Rotating before bounding: the XYZ model on a triangle

Each site has a spin ½ with Pauli matrices X, Y, Z, and a string is a product of these. Enclose the lowest eigenvalue E₀ of
  (a) H = −2X₁X₂ − 2X₁X₃ + X₂X₃ − 2Y₁Y₂ − 2Y₁Y₃ + Y₂Y₃ + Z₁Z₂ + Z₁Z₃ + Z₂Z₃
  (b) H = −X₁X₂ − X₁X₃ − X₂X₃ − Y₁Y₂ − Y₁Y₃ − Y₂Y₃ + Z₁Z₂ + Z₁Z₃ + Z₂Z₃

Bounds, including intermediate ones, are rounded outwards (lower ones down, upper ones up). Percentages come from the rounded numbers as printed.

(a) A sum Σ aP of mutually anticommuting strings squares to Σ a², so it is at least −√(Σ a²). Splitting the terms into such groups,
  −2X₁X₂ + Z₁Z₃ + Y₂Y₃ ≥ −√(4 + 1 + 1) = −√6
  Z₁Z₂ + X₂X₃ − 2Y₁Y₃ ≥ −√(1 + 1 + 4) = −√6
  −2Y₁Y₂ − 2X₁X₃ + Z₂Z₃ ≥ −√(4 + 4 + 1) = −3
and E₀ ≥ −3 − 2√6 ≥ −7.8990.

A unitary U = exp(iθG/2) keeps the spectrum but changes this bound, so G and θ can be chosen to improve it. A string P that anticommutes with G becomes U†PU = cP + i·sPG, where c = cos θ and s = sin θ. G = Z₁Y₂X₃ with c = 0.6, s = −0.8 sends
  −2X₁X₃ → −1.2X₁X₃ + 1.6Y₁Y₂, X₂X₃ → 0.6X₂X₃ + 0.8Z₁Z₂, −2Y₁Y₂ → −1.2Y₁Y₂ − 1.6X₁X₃, Y₂Y₃ → 0.6Y₂Y₃ − 0.8Z₁Z₃, Z₁Z₂ → 0.6Z₁Z₂ − 0.8X₂X₃, Z₁Z₃ → 0.6Z₁Z₃ + 0.8Y₂Y₃
and gives H′ = −2X₁X₂ − 2.8X₁X₃ + 0.4Y₁Y₂ − 0.2X₂X₃ + 1.4Z₁Z₂ − 2Y₁Y₃ + 1.4Y₂Y₃ − 0.2Z₁Z₃ + Z₂Z₃.
G = X₁Z₂Y₃ with c = 0.6, s = 0.8 sends
  −2X₁X₂ → −1.2X₁X₂ − 1.6Y₂Y₃, −2.8X₁X₃ → −1.68X₁X₃ + 2.24Z₂Z₃, 1.4Z₁Z₂ → 0.84Z₁Z₂ − 1.12Y₁Y₃, −2Y₁Y₃ → −1.2Y₁Y₃ − 1.6Z₁Z₂, 1.4Y₂Y₃ → 0.84Y₂Y₃ − 1.12X₁X₂, Z₂Z₃ → 0.6Z₂Z₃ + 0.8X₁X₃
and gives H″ = −2.32X₁X₂ − 0.76Y₂Y₃ − 0.88X₁X₃ + 2.84Z₂Z₃ + 0.4Y₁Y₂ − 0.2X₂X₃ − 0.76Z₁Z₂ − 2.32Y₁Y₃ − 0.2Z₁Z₃.

Grouping again,
  −2.32X₁X₂ + 2.84Z₂Z₃ − 2.32Y₁Y₃ ≥ −4.34
  −0.76Z₁Z₂ − 0.88X₁X₃ − 0.76Y₂Y₃ ≥ −1.39
  0.4Y₁Y₂ − 0.2X₂X₃ − 0.2Z₁Z₃ ≥ −0.49
so E₀ ≥ −6.22.

For an upper bound, use the original H and take the state (unnormalized, with Z = 1 on ↑):
  3|↑↑↓⟩ + 3|↑↓↑⟩ − 5|↑↓↓⟩ + 5|↓↑↑⟩ − 3|↓↑↓⟩ − 3|↓↓↑⟩ on sites 1, 2 and 3, with ⟨X₁X₂⟩ = ⟨X₁X₃⟩ = ⟨Y₁Y₂⟩ = ⟨Y₁Y₃⟩ = 30/43, ⟨Z₁Z₂⟩ = ⟨Z₁Z₃⟩ = −25/43, ⟨X₂X₃⟩ = ⟨Y₂Y₃⟩ = 18/43, ⟨Z₂Z₃⟩ = 7/43
This gives ⟨H⟩ = −2·(30/43) − 2·(30/43) + 18/43 − 2·(30/43) − 2·(30/43) + 18/43 − 25/43 − 25/43 + 7/43 = −247/43 ≤ −5.7441.

Hence −6.22 ≤ E₀ ≤ −5.7441, a gap of 8.3% of the trial energy's depth below the spectrum's mean (at 0). Numerically (uncertified) E₀ ≈ −5.7446, so the lower bound has over 99% of the slack.

(b) Grouping the terms,
  −X₁X₂ + Z₁Z₃ − Y₂Y₃ ≥ −√(1 + 1 + 1) = −√3
  Z₁Z₂ − X₂X₃ − Y₁Y₃ ≥ −√(1 + 1 + 1) = −√3
  −Y₁Y₂ − X₁X₃ + Z₂Z₃ ≥ −√(1 + 1 + 1) = −√3
and E₀ ≥ −3√3 ≥ −5.1962.

G = Y₁Z₂X₃ with c = 0.6, s = −0.8 sends
  −X₁X₃ → −0.6X₁X₃ − 0.8Z₁Z₂, −X₂X₃ → −0.6X₂X₃ + 0.8Y₁Y₂, −Y₁Y₂ → −0.6Y₁Y₂ − 0.8X₂X₃, −Y₁Y₃ → −0.6Y₁Y₃ + 0.8Z₂Z₃, Z₁Z₂ → 0.6Z₁Z₂ − 0.8X₁X₃, Z₂Z₃ → 0.6Z₂Z₃ + 0.8Y₁Y₃
and gives H′ = −X₁X₂ − 1.4X₁X₃ − 0.2Z₁Z₂ − 1.4X₂X₃ + 0.2Y₁Y₂ + 0.2Y₁Y₃ + 1.4Z₂Z₃ − Y₂Y₃ + Z₁Z₃.
G = Z₁X₂Y₃ with c = 0.6, s = −0.8 sends
  −X₁X₂ → −0.6X₁X₂ + 0.8Y₁Y₃, −0.2Z₁Z₂ → −0.12Z₁Z₂ − 0.16Y₂Y₃, −1.4X₂X₃ → −0.84X₂X₃ − 1.12Z₁Z₃, 0.2Y₁Y₃ → 0.12Y₁Y₃ + 0.16X₁X₂, −Y₂Y₃ → −0.6Y₂Y₃ + 0.8Z₁Z₂, Z₁Z₃ → 0.6Z₁Z₃ − 0.8X₂X₃
and gives H″ = −0.44X₁X₂ + 0.92Y₁Y₃ − 1.4X₁X₃ + 0.68Z₁Z₂ − 0.76Y₂Y₃ − 1.64X₂X₃ − 0.52Z₁Z₃ + 0.2Y₁Y₂ + 1.4Z₂Z₃.

Grouping again,
  −0.44X₁X₂ − 0.52Z₁Z₃ − 0.76Y₂Y₃ ≥ −1.021
  0.68Z₁Z₂ − 1.64X₂X₃ + 0.92Y₁Y₃ ≥ −2
  0.2Y₁Y₂ − 1.4X₁X₃ + 1.4Z₂Z₃ ≥ −1.99
so E₀ ≥ −5.011.

For an upper bound, use the original H and take the state:
  |↑↓↓⟩ + |↓↑↓⟩ + |↓↓↑⟩ on sites 1, 2 and 3, with ⟨X₁X₂⟩ = ⟨X₁X₃⟩ = ⟨Y₁Y₂⟩ = ⟨Y₁Y₃⟩ = ⟨X₂X₃⟩ = ⟨Y₂Y₃⟩ = 2/3, ⟨Z₁Z₂⟩ = ⟨Z₁Z₃⟩ = ⟨Z₂Z₃⟩ = −1/3
This gives ⟨H⟩ = −2/3 − 2/3 − 2/3 − 2/3 − 2/3 − 2/3 − 1/3 − 1/3 − 1/3 = −5.

Hence −5.011 ≤ E₀ ≤ −5, a gap of 0.22% of the trial energy's depth below the spectrum's mean (at 0). Numerically E₀ ≈ −5.0000, so the lower bound has all of the slack.